Four estimates tested against bounds for two bosons and an impurity on a star with three arms

The bonds ⟨ij⟩ are 1–2, 1–3, 1–4. Two bosons hop with amplitude −t and an impurity with −t′. Two bosons on one site have energy U, and each boson on the impurity's site adds V. On which side of the lowest eigenvalue E₀ do the usual estimates from three moments of a state φ fall?
  (a) t = 1; t′ = 3; U = 8; V = −4; φ is built from a configuration of lowest energy
  (b) t = 1; t′ = 1; U = 2; V = 3; φ is spread over all configurations

Bounds are rounded outwards (lower ones down, upper ones up), while estimates and Ritz values are rounded to the nearest. Percentages come from the rounded numbers as printed.

(a) Let ψ depend on the particles' sites, in the order named. No off-diagonal element is positive, so by Perron–Frobenius some ground state is nonnegative and has every symmetry. Up to the site permutations (2 3 4) and (2 3), and exchanging the bosons, the amplitudes (with their weights) are ψ₁ on [1,1,1] (1), ψ₂ on [1,1,2] (3), ψ₃ on [1,2,1] (6), ψ₄ on [1,2,2] (6), ψ₅ on [1,2,3] (12), ψ₆ on [2,2,1] (3), ψ₇ on [2,2,2] (3), ψ₈ on [2,2,3] (6), ψ₉ on [2,3,1] (6), ψ₁₀ on [2,3,2] (12), ψ₁₁ on [2,3,4] (6). The weight w counts the configurations that share an amplitude. H is symmetric for the squared norm Σ wψ², and ⟨H⟩ = Σ wψ(Hψ)/Σ wψ². On the amplitudes, H acts as
  (Hψ)₁ = −9ψ₂ − 6ψ₃
  (Hψ)₂ = −3ψ₁ + 8ψ₂ − 2ψ₄ − 4ψ₅
  (Hψ)₃ = −ψ₁ − 4ψ₃ − 3ψ₄ − 6ψ₅ − ψ₆ − 2ψ₉
  (Hψ)₄ = −ψ₂ − 3ψ₃ − 4ψ₄ − ψ₇ − 2ψ₁₀
  (Hψ)₅ = −ψ₂ − 3ψ₃ − ψ₈ − ψ₁₀ − ψ₁₁
  (Hψ)₆ = −2ψ₃ + 8ψ₆ − 3ψ₇ − 6ψ₈
  (Hψ)₇ = −2ψ₄ − 3ψ₆
  (Hψ)₈ = −2ψ₅ − 3ψ₆ + 8ψ₈
  (Hψ)₉ = −2ψ₃ − 6ψ₁₀ − 3ψ₁₁
  (Hψ)₁₀ = −ψ₄ − ψ₅ − 3ψ₉ − 4ψ₁₀
  (Hψ)₁₁ = −2ψ₅ − 3ψ₉

φ = (0, 0, 1, 0, 0, 0, 0, 0, 0, 0, 0) has Hφ = (−6, 0, −4, −3, −3, −2, 0, 0, −2, 0, 0) and H²φ = (24, 36, 55, 24, 12, −8, 12, 12, 8, 12, 12). Its means of H, H² and H³ are −24/6, 330/6, −2376/6, so its energy is η = −4, with variance σ² = 39 and third central moment κ = 136. In the span of φ and Hφ, the Ritz values are η + y ± √(y² + σ²) with y = κ/(2σ²), here −88/39 ± √(4624/1521 + 39) ≈ −8.740, 4.227, and φ's squared overlap with the lower state is p = [1 + y/√(y² + σ²)]/2 ≈ 0.634.

For any positive ψ, the lowest level is a weighted average of the entry-by-entry ratios Hψ/ψ, as the overlap of ψ with that nonnegative ground state shows. So the least ratio is a lower bound (Barta), while ⟨H⟩ is an upper bound. ψ = (50, 18, 59, 40, 23, 10, 11, 5, 29, 24, 13) gives Hψ = (−516, −178, −612, −414, −237, −101, −110, −36, −301, −246, −133), with ratios of about −10.32, −9.89, −10.37, −10.35, −10.30, −10.1, −10, −7.2, −10.38, −10.25, −10.23. The least gives E₀ ≥ −301/29 ≥ −10.3794, and ⟨H⟩ = (−25800 − 9612 − 216648 − 99360 − 65412 − 3030 − 3630 − 1080 − 52374 − 70848 − 10374)/(2500 + 972 + 20886 + 9600 + 6348 + 300 + 363 + 150 + 5046 + 6912 + 1014) ≤ −10.3190.

Hence −10.3794 ≤ E₀ ≤ −10.3190, a gap of 0.96% of the trial energy's depth below the best unsymmetrized configuration (at −4). Numerically (uncertified) E₀ ≈ −10.3213, so the lower bound has 96% of the slack.

Set against that enclosure, the estimates from φ (with the Ritz values and p unrounded) are
  Weinstein, η − σ: −10.245, above E₀
  Temple, η − σ²/(β − η) with the upper Ritz value for β: −8.740, above E₀
  Davidson, which multiplies the lower Ritz value's gain on η by 2 − p: −10.473, below E₀
  connected moments, η − σ⁴/κ: −15.184, below E₀
Temple's formula has returned the lower Ritz value, an upper bound: it needs a β that is at most the second level. Weinstein's interval η ± σ always holds some level, but here not the lowest.

(b) Now
  (Hψ)₁ = 8ψ₁ − 3ψ₂ − 6ψ₃
  (Hψ)₂ = −ψ₁ + 2ψ₂ − 2ψ₄ − 4ψ₅
  (Hψ)₃ = −ψ₁ + 3ψ₃ − ψ₄ − 2ψ₅ − ψ₆ − 2ψ₉
  (Hψ)₄ = −ψ₂ − ψ₃ + 3ψ₄ − ψ₇ − 2ψ₁₀
  (Hψ)₅ = −ψ₂ − ψ₃ − ψ₈ − ψ₁₀ − ψ₁₁
  (Hψ)₆ = −2ψ₃ + 2ψ₆ − ψ₇ − 2ψ₈
  (Hψ)₇ = −2ψ₄ − ψ₆ + 8ψ₇
  (Hψ)₈ = −2ψ₅ − ψ₆ + 2ψ₈
  (Hψ)₉ = −2ψ₃ − 2ψ₁₀ − ψ₁₁
  (Hψ)₁₀ = −ψ₄ − ψ₅ − ψ₉ + 3ψ₁₀
  (Hψ)₁₁ = −2ψ₅ − ψ₉

φ = (1, 1, 1, 1, 1, 1, 1, 1, 1, 1, 1) has Hφ = (−1, −5, −4, −2, −5, −3, 5, −1, −5, 0, −3) and H²φ = (31, 15, 14, −2, 13, −1, 47, 11, 11, 12, 15). Its means of H, H² and H³ are −160/64, 808/64, −1300/64, so η = −5/2, with σ² = 51/8 and κ = 345/8. The Ritz values are 15/17 ± √(13225/1156 + 51/8) ≈ −3.338, 5.103, and p ≈ 0.901.

ψ = (36, 51, 42, 21, 50, 25, 6, 23, 46, 18, 42) gives Hψ = (−117, −176, −148, −72, −176, −86, −19, −79, −162, −63, −146), with ratios of about −3.25, −3.45, −3.52, −3.43, −3.52, −3.44, −3.17, −3.43, −3.52, −3.5, −3.48. The least gives E₀ ≥ −74/21 ≥ −3.5239, and ⟨H⟩ = (−4212 − 26928 − 37296 − 9072 − 105600 − 6450 − 342 − 10902 − 44712 − 13608 − 36792)/(1296 + 7803 + 10584 + 2646 + 30000 + 1875 + 108 + 3174 + 12696 + 3888 + 10584) ≤ −3.4955.

Hence −3.5239 ≤ E₀ ≤ −3.4955, a gap of 0.81% of the trial energy's depth below the best unsymmetrized configuration (at 0). Numerically E₀ ≈ −3.4959, so the lower bound has 99% of the slack.

Set against that enclosure, the estimates from φ (with the Ritz values and p unrounded) are
  Weinstein: −5.025, below E₀
  Temple: −3.338, above E₀
  Davidson: −3.422, above E₀
  connected moments: −3.442, above E₀